Low levels of a Klapisch-type model potential, bounded by tangent power laws

In the continuum in three dimensions, H = −½∇² + V(r) in atomic units, with V(r) = −(1 + 18e^(−4r) + 10r e^(−2r))/r. A level (n,ℓ) has n radial nodes and angular momentum ℓ. Bound (0,0), (0,1), (1,0), (0,2), (1,1), (0,3), (2,0), (0,4) and (2,1), with errors relative to each level's binding energy.

Bounds are rounded outwards (lower ones down, upper ones up). Errors and gaps come from the printed numbers; errors marked "under" are worst cases, rounded up.

Here V′ = 1/r² + 20e^(−2r) + 18(1 + 4r)e^(−4r)/r² is positive, and V″ = −2/r³ − 40e^(−2r) − 36(1 + 4r + 8r²)e^(−4r)/r³. If V is a convex function of h(r), each tangent c + a h lies below V and bounds every level from below, by min–max. Concavity gives upper bounds. Any contact radius t is valid. The tables round the best t, and give the tangent's a and c, the level in the potential a h, and the bound that results. Errors are measured from the middle of the node count's intervals, in the last table.

For h = −1/r, rV″ + 2V′ = 8(5 − 5r − 36e^(−2r))e^(−2r) is negative, so V is concave in h. Then a = 1 + 20t²e^(−2t) + (18 + 72t)e^(−4t) and c = (20t − 10)e^(−2t) + 72e^(−4t). The Coulomb levels give E ≤ c − 0.5a²/N², with N = n + ℓ + 1. This is best where t³V′ = t + 20t³e^(−2t) + 18t(1 + 4t)e^(−4t) equals N².
level | N | t | a | c | level of a h | upper | error
(0,0) | 1 | 0.053 | 18.6989 | 50.20 | −174.82 | −124.6 | 2.0%
(0,1) | 2 | 0.28 | 14.3465 | 20.979 | −25.728 | −4.74 | 36%
(1,0) | 2 | 0.28 | 14.346 | 20.98 | −25.73 | −4.7 | 53%
(0,2) | 3 | 9 | 1.000 | 3×10⁻⁶ | −0.05556 | −0.0555 | 1.9%
(1,1) | 3 | 9 | 1.000 | 3×10⁻⁶ | −0.0556 | −0.055 | 79%
(0,3) | 4 | 16 | 1.000000 | 4×10⁻¹² | −0.03125000 | −0.0312499 | 0.018%
(2,0) | 3 | 9 | 1.000 | 3×10⁻⁶ | −0.0556 | −0.055 | 92%
(0,4) | 5 | 25 | 1.00000000 | 9×10⁻²⁰ | −0.0200000000 | −0.019999999 | under 0.0002%
(2,1) | 4 | 16 | 1.000 | 4×10⁻¹² | −0.03125 | −0.0312 | 60%

From below, V ≥ −19/r gives E ≥ −180.5/N²: −181 for (0,0), −45.2 for (0,1), −45.2 for (1,0), −20.1 for (0,2), −20.1 for (1,1), −11.3 for (0,3), −20.1 for (2,0), −7.22 for (0,4) and −11.3 for (2,1).

A validated node count gives the true levels. They are shown with the gap between the best bounds above, the uncertified mean radius, and the local power 1 + rV″/V′ there:
level | E between | envelope gap | ⟨r⟩ | power
(0,0) | −127.14 and −127.13 | 44% | 0.0812 | −1.06
(0,1) | −7.431 and −7.430 | 545% | 0.366 | −1.58
(1,0) | −10.08 and −10.07 | 402% | 0.403 | −1.64
(0,2) | −0.05656 and −0.05655 | 35400% | 10.1 | −1.00
(1,1) | −0.2632 and −0.2631 | 7620% | 2.39 | −2.41
(0,3) | −0.03125545 and −0.03125544 | 36100% | 18.0 | −1.00
(2,0) | −0.6685 and −0.6684 | 3000% | 1.65 | −2.15
(0,4) | −0.02000003 and −0.02000002 | 36000% | 27.5 | −1.00
(2,1) | −0.07817 and −0.07816 | 14400% | 8.83 | −1.00

Of the eight steps between these levels in order of energy, the envelopes prove (0,0) < (1,0). Concavity in −1/r itself (Baumgartner–Grosse–Martin) puts (1,0) below (0,1), (1,1) below (0,2) and (2,0) below (1,1), in fact by 2.6, 0.21 and 0.41.